Bounds on BLiH⁷⁺ (line, R = 0.5 bohr) carried over from other molecules

Two electrons move in the continuum around fixed nuclei: B, Li and H lie on a line in that order, with spacing R, where R = 0.5. In atomic units Ĥ = h₁ + h₂ + 1/r₁₂, with h = −∇²/2 − 5/r_B − 3/r_Li − 1/r_H. Energies omit the nuclear repulsion, 3/0.5 + 15/0.5 + 5/1 = 41. The point group is C∞v, of whose rotations about the z axis only multiples of 45° are used to sort the states. How well do certified results for other charges and sizes bound the energy E of its lowest singlet and triplet, with no new integral?

Bounds are rounded outwards (lower ones down, upper ones up), with L/κ and its weighted sum rounded down and the cost of missing charge up. Percentages come from the printed numbers.

Let another molecule have the certified lower bound L, and fit on some of these centres when enlarged κ times. Scaling gives κT − ΣZ/r + 1/r₁₂ ≥ L/κ with its charges Z, where T is the kinetic energy. From a library of solved molecules of comparable charge and size, a linear program picks some, with weights w that use no more repulsion than Ĥ has (Σw ≤ 1), and leave a share t = 1 − Σwκ ≥ 0 of T. If charges totalling z are missing once w is rounded down, they and tT are bounded like a hydrogenic atom, which costs z²/t for singlets and 5z²/(8t) for triplets. Then E is at least Σ wL/κ less that cost. Each row names a molecule, its charges and the centres that it is put on, and κ is the first two centres' distance here over that in the molecule (rounded up if irrational).

singlets of diatomics | L | κ | Z at B | Z at Li | Z at H | L/κ | w
LiHe³⁺ (3, 2) on B, Li | −11.675 | 0.5/1 = 0.5 | 3 | 2 | 0 | −23.350 | 0.181
Li₂⁴⁺ (3, 3) on B, Li | −16.541 | 0.5/0.8 = 0.625 | 3 | 3 | 0 | −26.466 | 0.252
BeLi⁵⁺ (4, 3) on B, H | −18.705 | 1/1.25 = 0.8 | 4 | 0 | 3 | −23.382 | 0.192
N₂¹²⁺ (7, 7) on B, H | −65.942 | 1/0.8 = 1.25 | 7 | 0 | 7 | −52.754 | 0.06
OC¹²⁺ (8, 6) on B, Li | −103.824 | 0.5/0.3 = 5/3 | 8 | 6 | 0 | −62.295 | 0.313
weighted sum |  | 7487/7500 | 4.991 | 2.996 | 0.996 | −38.0488 | 0.998

With z = 0.009 + 0.004 + 0.004 and t = 13/7500, E ≥ −38.0488 − 0.1668 = −38.2156.

singlets of up to three centres | L | κ | Z at B | Z at Li | Z at H | L/κ | w
BeHe₂⁶⁺ (4, 2, 2) on B, Li, H | −24.516 | 0.5/0.6 = 5/6 | 4 | 2 | 2 | −29.420 | 3/14
BeLiHe⁷⁺ (4, 2, 3) on B, Li, H | −23.196 | 0.5/0.8 = 0.625 | 4 | 2 | 3 | −37.114 | 1/7
BHe₂⁷⁺ (5, 2, 2) on B, Li, H | −34.657 | 0.5/0.5 = 1 | 5 | 2 | 2 | −34.657 | 1/14
LiHe³⁺ (3, 2) on B, Li | −11.675 | 0.5/1 = 0.5 | 3 | 2 | 0 | −23.350 | 1/14
CBe⁸⁺ (6, 4) on B, Li | −54.199 | 0.5/0.4 = 1.25 | 6 | 4 | 0 | −43.360 | 0.5
weighted sum |  | 1 | 5 | 3 | 1 | −37.4297 | 1

No charge is missing, so E ≥ −37.4297. From above, the library's best singlet trial function for this shape, that of BeHeH⁵⁺ (4, 2, 1) on B, Li, H, with κ = 5/6, has T ≤ 13.941, 1/r₁₂ ≤ 2.179 and Σ1/r ≥ 7.152 at B, 4.040 at Li and 1.937 at H, so E ≤ 13.941/(5/6)² + (2.179 − 5·7.152 − 3·4.040 − 1.937)/(5/6) ≤ −37.090.

triplets of diatomics | L | κ | Z at B | Z at Li | Z at H | L/κ | w
Li₂⁴⁺ (3, 3) on B, Li | −14.232 | 0.5/0.8 = 0.625 | 3 | 3 | 0 | −22.772 | 0.377
BeLi⁵⁺ (4, 3) on B, H | −17.246 | 1/1.25 = 0.8 | 4 | 0 | 3 | −21.558 | 0.211
BLi⁶⁺ (5, 3) on B, H | −21.731 | 1/1.5 = 2/3 | 5 | 0 | 3 | −32.597 | 0.083
N₂¹²⁺ (7, 7) on B, H | −65.329 | 1/0.8 = 1.25 | 7 | 0 | 7 | −52.264 | 0.016
OC¹²⁺ (8, 6) on B, Li | −83.909 | 0.5/0.3 = 5/3 | 8 | 6 | 0 | −50.346 | 0.311
weighted sum |  | 119771/120000 | 4.99 | 2.997 | 0.994 | −32.3332 | 0.998

With z = 0.01 + 0.003 + 0.006 and t = 229/120000, E ≥ −32.3332 − 0.1183 = −32.4515.

triplets of up to three centres | L | κ | Z at B | Z at Li | Z at H | L/κ | w
LiHeH⁴⁺ (3, 2, 1) on B, Li, H | −12.232 | 0.5/0.8 = 0.625 | 3 | 2 | 1 | −19.572 | 4/21
BeLiH⁶⁺ (4, 3, 1) on B, Li, H | −22.869 | 0.5/0.6 = 5/6 | 4 | 3 | 1 | −27.443 | 3/7
BHe₂⁷⁺ (5, 2, 2) on B, Li, H | −28.621 | 0.5/0.5 = 1 | 5 | 2 | 2 | −28.621 | 4/21
NeB¹³⁺ (10, 5) on B, Li | −102.362 | 0.5/0.25 = 2 | 10 | 5 | 0 | −51.181 | 1/21
FB¹²⁺ (9, 5) on B, Li | −86.209 | 0.5/0.3 = 5/3 | 9 | 5 | 0 | −51.726 | 1/7
weighted sum |  | 1 | 5 | 3 | 1 | −30.7676 | 1

No charge is missing, so E ≥ −30.7676. From above, the library's best triplet trial function for this shape, that of LiHeH⁴⁺ (3, 2, 1) on B, Li, H, with κ = 0.625, has T ≤ 8.436, 1/r₁₂ ≤ 0.914 and Σ1/r ≥ 4.160 at B, 3.500 at Li and 2.098 at H, so E ≤ 8.436/0.625² + (0.914 − 5·4.160 − 3·3.500 − 2.098)/0.625 ≤ −30.378.

Solving this system directly shows the losses. In brackets is each bound's distance from the direct upper bound, relative to the ionization energy (the ion's ground energy, from a separate trial function, less this level's upper bound: −20.053 + 37.222 = 17.169 for ¹Σ⁺, −20.053 + 30.506 = 10.453 for ³Σ⁺):

spin | direct enclosure | direct, without electron repulsion | carried lower bounds | carried upper bound
singlet | [−37.2227146, −37.2226843] | −40.112 (17%) | −38.2156 (5.8%), −37.4297 (1.2%) | −37.090 (0.77%)
triplet | [−30.507081, −30.506893] | −32.056 (15%) | −32.4515 (19%), −30.7676 (2.5%) | −30.378 (1.2%)

The carried bounds alone put the triplet at least 6.3224 above the singlet.